A particle in a polyiamond of 26 triangles

·· ·· ·· ▲A ·· ▲B ·· ·· ·· ··
▲C ▼D ▲E ▼F ▲G ▼H ▲I ▼J ▲K ▼L
▼M ▲N ▼O ▲P ▼Q ▲R ▼S ▲T ·· ··
·· ▼U ▲V ▼W ▲X ·· ▲Y ▼Z ·· ··

These equilateral triangles of side 1 are joined along their common edges. Bound the lowest eigenvalue λ₁ of the continuum −∇² with hard walls. Where is the particle?

Bounds are rounded outwards (lower ones down, upper ones up), and the tabulated levels μ are rounded down. Gaps come from the printed bounds.

The area is 13√3/2, so Faber–Krahn gives λ₁ ≥ 1.613. Along the three lattice directions, chord lengths ℓ are at most (5, 4, 3) in G and H; (4, 4, 3) in P and Q; (5, 3, 3) in E and F. Each chord costs at least π²/ℓ², |∇ψ|² is 2/3 of the three squared derivatives' sum, and no triangle, listed or not, has a smaller Σ1/ℓ² than the first, so λ₁ ≥ (2π²/3)(1/25 + 1/16 + 1/9) ≥ 1.405.

Crouzeix–Raviart functions are linear on each triangle and match only at edge midpoints. Their lowest level μ obeys μu = 16u − 4s, where s sums u over the other edges of an edge's two triangles. By Collatz–Wielandt, the largest s/u for any positive u on the 29 inner edges bounds μ from below:

edge | u | s | s/u ≤
AF | 38 | 62 + 68 = 130 | 3.422
BH | 31 | 63 + 45 = 108 | 3.484
CD | 16 | 13 + 42 = 55 | 3.438
CM | 13 | 16 + 29 = 45 | 3.462
DE | 42 | 16 + 62 + 68 = 146 | 3.477
EF | 62 | 38 + 42 + 68 + 68 = 216 | 3.484
EO | 68 | 42 + 62 + 58 + 74 = 236 | 3.471
FG | 68 | 38 + 62 + 63 + 74 = 237 | 3.486
GH | 63 | 31 + 68 + 74 + 45 = 218 | 3.461
GQ | 74 | 68 + 63 + 74 + 52 = 257 | 3.473
HI | 45 | 31 + 63 + 26 + 36 = 156 | 3.467
IJ | 26 | 45 + 36 + 9 = 90 | 3.462
IS | 36 | 45 + 26 + 32 + 22 = 125 | 3.473
JK | 9 | 26 + 3 = 29 | 3.223
KL | 3 | 9 | 3.000
MN | 29 | 13 + 58 + 30 = 101 | 3.483
NO | 58 | 68 + 29 + 30 + 74 = 201 | 3.466
NU | 30 | 29 + 58 + 17 = 104 | 3.467
OP | 74 | 68 + 58 + 74 + 58 = 258 | 3.487
PQ | 74 | 74 + 74 + 58 + 52 = 258 | 3.487
PW | 58 | 74 + 74 + 29 + 25 = 202 | 3.483
QR | 52 | 74 + 74 + 32 = 180 | 3.462
RS | 32 | 36 + 52 + 22 = 110 | 3.438
ST | 22 | 36 + 32 + 8 = 76 | 3.455
TZ | 8 | 22 + 3 = 25 | 3.125
UV | 17 | 30 + 29 = 59 | 3.471
VW | 29 | 58 + 17 + 25 = 100 | 3.449
WX | 25 | 58 + 29 = 87 | 3.480
YZ | 3 | 8 | 2.667

So μ ≥ 16 − 4×129/37 = 76/37, from OP and PQ. Liu's bound 1/λ₁ ≤ 1/μ + (0.1893h)² allows for what such functions miss on triangles of side h. With h = 1 it gives λ₁ ≥ 1.913. From above, take a continuous piecewise linear ψ with these values on the lattice with h = 1/2, where dots lie on the wall:

                 ·       ·
               ·   ·   ·   ·
     ·   ·   ·   5   ·   3   ·   ·   ·   ·   ·
   ·   6  10  13  12   9   6   2   1   0   ·
 ·   6  13  18  19  15  10   5   ·   ·   ·
   ·   9  17  19  15   9   5   2   ·
     ·   9  14  12   ·   ·   ·   0   ·
       ·   6   7   4   ·   ·   0   ·
         ·   ·   ·   ·   ·   ·   ·

With Σψ² = 3433 and Σψψ′ = 8519 over neighbouring pairs, λ₁ ≤ 32(10299 − 8519)/(10299 + 8519) ≤ 3.027. On finer meshes, the same two methods give:

h | edges | μ | lower | upper | gap/upper | time
1/2 | 136 | 2.4593 | 2.406 | 3.019 | 20% | 10 ms
1/4 | 584 | 2.5977 | 2.582 | 2.805 | 8.0% | 20 ms
1/8 | 2416 | 2.652 | 2.648 | 2.734 | 3.1% | 60 ms
1/16 | 9824 | 2.6747 | 2.673 | 2.708 | 1.3% | 0.6 s (also bounding λ₂ to λ₅)

Given λ₂ ≥ 4.77 from the last mesh, Lehmann–Goerisch with 2785 quartic functions narrows this to 2.69041 ≤ λ₁ ≤ 2.69060.

From the largest down, the probabilities in the best trial state, and in brackets those of the Crouzeix–Raviart eigenvector at h = 1 (both uncertified), are O 17.1% (12.1%), P 13.8% (12.9%), Q 11.1% (12.1%), E 10.9% (9.2%), G 10.4% (12.3%), N 7.1% (4.6%), F 7.1% (8.7%), W 3.9% (4.4%), H 3.1% (6.0%), R 2.2% (3.2%), D 2.1% (1.8%), U 2.0% (1.1%) and the other 14 together 9.2% (11.6%).